Barta's bound for the XY model on an 11-site fragment of the face-centred cubic lattice

For 11 spins 1/2, H = Σ (−SᵢˣSⱼˣ − SᵢʸSⱼʸ) over 13 bonds: 1–2, 1–3, 2–3, 3–5, 4–6, 4–7, 5–8, 6–7, 7–9, 8–10, 8–11, 9–10, 10–11. Bound the lowest energy E with total Sᶻ = 1/2, and the step from E to the lowest energy with Sᶻ = 3/2.

Bounds are rounded outwards (lower ones down, upper ones up) unless marked “about”, and the stars' minima are rounded down. Errors and the step's range come from the printed bounds.

Every exchange element is −1/2, though the graph has odd loops, so E ≥ min Hψ/ψ for any ψ > 0 on the 462 configurations with 5 spins down. If a counts antiparallel bonds, ψ = 1 has Hψ/ψ = −0.5a. As a is at most 10 and averages 13×2×5×6/(11×10) = 78/11, −5 ≤ E ≤ −3.545.

Take ψ = tᵃ with t = 1.18. Exchanging an antiparallel bond's spins adds −½t^(the change in a) to the diagonal energy. The worst configuration at each a:
a | configurations | down spins of the worst | Hψ/ψ
10 | 22 | {1,4,5,9,11} | −½(2 + 8t⁻¹) ≥ −4.390
9 | 78 | {3,4,5,9,11} | −½(3t + 1 + 5t⁻¹) ≥ −4.389
8 | 110 | {3,5,7,9,11} | −½(6t + 2t⁻¹) ≥ −4.388
7 | 102 | {3,5,7,8,9} | −½(6t + 1) ≥ −4.040
6 | 73 | {1,3,5,7,9} | −½(2t³ + 3t + 1) ≥ −3.914
5 | 32 | {4,5,6,8,11} | −½(t³ + t² + 3t) ≥ −3.288
4 | 30 | {4…8} | −½(2t³ + t² + t) ≥ −2.930
3 | 12 | {1,2,3,4,6} | −½(t³ + 2t) ≥ −2.002
2 | 3 | {5,8,9,10,11} | −½(2t³) ≥ −1.644
So E ≥ −4.390. Raising t worsens the row a = 8, and lowering it a = 10. Numerically, those values of a hold 31% and 16% of the true state's weight.

For comparison, a star of d bonds with Sᶻ = m has its lowest level at −Δ/4 − ½√((d+1)²/4 + (Δ² − 1)m²) if |m| ≤ (d − 1)/2, where Δ = 0 is the zz coupling. Its polarized states, at Δd/4, lie higher. H is half the sum of the stars of 2 and 3 bonds around every site, with the minima −½√(1.5² − 1×0.5²) and −4/4, so E ≥ ½(−7×0.708 − 4×1) = −4.478.

The eigenvector certifies −4.07161 ≤ E ≤ −4.07160. Barta's and Rayleigh's bounds, each optimized, with parameters counted after symmetry and errors relative to that upper end:
  tᵃ (1 parameter): −4.389 (7.8%) and −3.944 (3.1%)
  a factor per bond and site (10 parameters): −4.265 (4.7%) and −4.012 (1.5%)
  + pairs at distance 2 (14 parameters): −4.145 (1.8%) and −4.0649 (0.16%)
  + all pairs (20 parameters): −4.0807 (0.22%) and −4.07157 (<0.001%)
Rayleigh's best t is about 1.344, and at its unrounded value Barta's bound is about −4.9.

With 4 spins down, such functions give [−3.844, −3.8225]. So by them alone the step lies between −3.844 + 4.07157 = 0.22757 and −3.8225 + 4.0807 = 0.2582. That sector's eigenvector certifies [−3.82360, −3.82359], and the two eigenvectors narrow the difference to [0.248, 0.24802].